Is Seidl's plan optimal for four particles with a Gaussian repulsion?

On a continuous line, the unit cells from x = 0 to 13 have constant densities ρ = A 0.8, B 0.7, C 0.5, D 0.4, E 0.3, F 0.3, G 0.2, H 0.2, J 0.2, K 0.1, L 0.1, M 0.1, P 0.1. Pairs at distance d repel with w = exp(−d²/49). V is the least mean repulsion of any plan, a joint distribution of the 4 positions with density ρ.

Bounds on V are rounded outwards (lower ones down, upper ones up), and percentages come from the printed numbers. Numbers after “at least” are rounded down, and those after “within” up, as is the constant κ.

With ∫xρ = 16 and ∫x²ρ ≈ 108.333, the mean d² of a pair is at most (2/3)(108.333 − 256/4) ≈ 29.56, which would need a fixed centre of mass. As w is falling and convex in d², V ≥ 3.282.

The running totals of ρ are 0.8, 1.5, 2, 2.4, 2.7, 3, 3.2, 3.4, 3.6, 3.7, 3.8, 3.9, 4. Seidl's plan puts particles where they reach t, t + 1, t + 2 and t + 3, for t uniform in (0, 1), moving linearly through
t | positions | repulsion, at the unrounded positions
0 | 0, 1.29, 3, 6 | 4.688
0.2 | 0.25, 1.57, 3.5, 7 | 4.419
0.4 | 0.5, 1.86, 4, 8 | 4.154
0.5 | 0.63, 2, 4.33, 8.5 | 4.018
0.6 | 0.75, 2.2, 4.67, 9 | 3.893
0.7 | 0.88, 2.4, 5, 10 | 3.622
0.8 | 1, 2.6, 5.33, 11 | 3.375
0.9 | 1.14, 2.8, 5.67, 12 | 3.159
1 | 1.29, 3, 6, 13 | 2.968
Integrating over t gives V ≤ 3.92997. The plan would be optimal if w were convex in d, but w is concave below d ≈ 4.95. The tangent at d = 7.85 stays under w down to 0, and using it on that stretch makes w convex and gives V ≥ 3.54763. The two differ because neighbours come within 1.29.

A plan on cell centres becomes a continuous one, with the same distances, when all particles slide together across their cells. This one gives V ≤ 3.894:
probability | cells | d | repulsion, rounded
0.1 | AAFG | 0, 5, 6, 5, 6, 1 | 1.00000 + 0.60037 + 0.47965 + 0.60037 + 0.47965 + 0.97980 = 4.13984
0.1 | ABEH | 1, 4, 7, 3, 6, 3 | 0.97980 + 0.72142 + 0.36788 + 0.83221 + 0.47965 + 0.83221 = 4.21317
0.1 | ABEJ | 1, 4, 8, 3, 7, 4 | 0.97980 + 0.72142 + 0.27087 + 0.83221 + 0.36788 + 0.72142 = 3.89360
0.1 | ABFG | 1, 5, 6, 4, 5, 1 | 0.97980 + 0.60037 + 0.47965 + 0.72142 + 0.60037 + 0.97980 = 4.36141
0.1 | ABFH | 1, 5, 7, 4, 6, 2 | 0.97980 + 0.60037 + 0.36788 + 0.72142 + 0.47965 + 0.92161 = 4.07073
0.1 | ACDJ | 2, 3, 8, 1, 6, 5 | 0.92161 + 0.83221 + 0.27087 + 0.97980 + 0.47965 + 0.60037 = 4.08451
0.1 | ACDK | 2, 3, 9, 1, 7, 6 | 0.92161 + 0.83221 + 0.19146 + 0.97980 + 0.36788 + 0.47965 = 3.77261
0.1 | BCDL | 1, 2, 9, 1, 8, 7 | 0.97980 + 0.92161 + 0.19146 + 0.97980 + 0.27087 + 0.36788 = 3.71142
0.1 | BCDM | 1, 2, 10, 1, 9, 8 | 0.97980 + 0.92161 + 0.12992 + 0.97980 + 0.19146 + 0.27087 = 3.47346
0.1 | BCEP | 1, 3, 11, 2, 10, 8 | 0.97980 + 0.83221 + 0.08464 + 0.92161 + 0.12992 + 0.27087 = 3.21905

For a lower bound, take any plan and round each coordinate up or down at random, independently and without bias, to a mesh of spacing h. That adds a variance of h²/6 on average, so if w″ ≤ κ the repulsion rises by at most κh²/6 for each pair, or κh² in all. Here w″ peaks at d² = 73.5, and κ = 0.0183 suffices. Whatever the plan, each cell's weight goes equally to its ends, giving node occupations m. So for any potential u on the nodes, the rounded plan costs at least the mesh bound, Σmu + min(repulsion − Σu), minimized over all their configurations. For h = 1, with an optimal u rounded:
x = 0, 1, 2, 3, 4, 5, 6, 7, 8, 9, 10, 11, 12, 13: m = 0.4, 0.75, 0.6, 0.45, 0.35, 0.3, 0.25, 0.2, 0.2, 0.15, 0.1, 0.1, 0.1, 0.05; u = 1.62, 1.872, 2.047, 2.128, 2.113, 2.009, 1.827, 1.574, 1.262, 0.946, 0.648, 0.393, 0.173, 0
Rounded down, Σmu is 6.8673 and the minimum is −3.0069, with particles at 0, 3, 3 and 9.

Finer meshes, with upper bounds from sliding plans across cells of side h (the best of which stands for V in gap/V), give
h | nodes | mesh bound | κh², rounded up | V ≥ | V ≤ | gap/V | time
1 | 14 | 3.860 | 0.019 | 3.841 | 3.894 | 1.4% | 0.04 s
1/2 | 27 | 3.8749 | 0.0046 | 3.8703 | 3.8830 | 0.33% | 0.06 s
1/4 | 53 | 3.8784 | 0.0012 | 3.8772 | 3.8805 | 0.085% | 0.4 s
1/8 | 105 | 3.87928 | 0.00029 | 3.87899 | 3.87980 | 0.021% | 4 s

In the finest mesh plan, particles can coincide, and the centre of mass has variance 0.36, against 0.86 in Seidl's. A particle's mean distance to its nearest neighbour, by its cell, is (uncertified)
cell | A | B | C | D | E | F | G | H | J | K | L | M | P
Seidl's plan | 1.39 | 1.42 | 1.56 | 1.93 | 2.39 | 2.80 | 3.25 | 3.75 | 4.17 | 4.67 | 5.33 | 6.00 | 6.67
mesh plan | 1.10 | 0.87 | 0.56 | 0.93 | 2.58 | 1.25 | 0.84 | 2.50 | 4.39 | 6.25 | 7.21 | 7.73 | 8.34

The best of these bounds are 3.87899 ≤ V ≤ 3.87980, so Seidl's plan is too high by at least 1.2%. Changing the range in w = exp(−d²/s), and taking the better of the mesh h = 1/8 and the bounds from Seidl's plan:
s | V ≥ | V ≤ | Seidl's plan | which is
4 | 0.92674 | 0.93105 | 0.93219 | too high by at least 0.12%
16 | 2.4214 | 2.4231 | 2.4349 | too high by at least 0.48%
121 | 4.8647 | 4.8653 | 4.9147 | too high by at least 1.0%
441 | 5.6283 | 5.6286 | 5.6524 | too high by at least 0.42%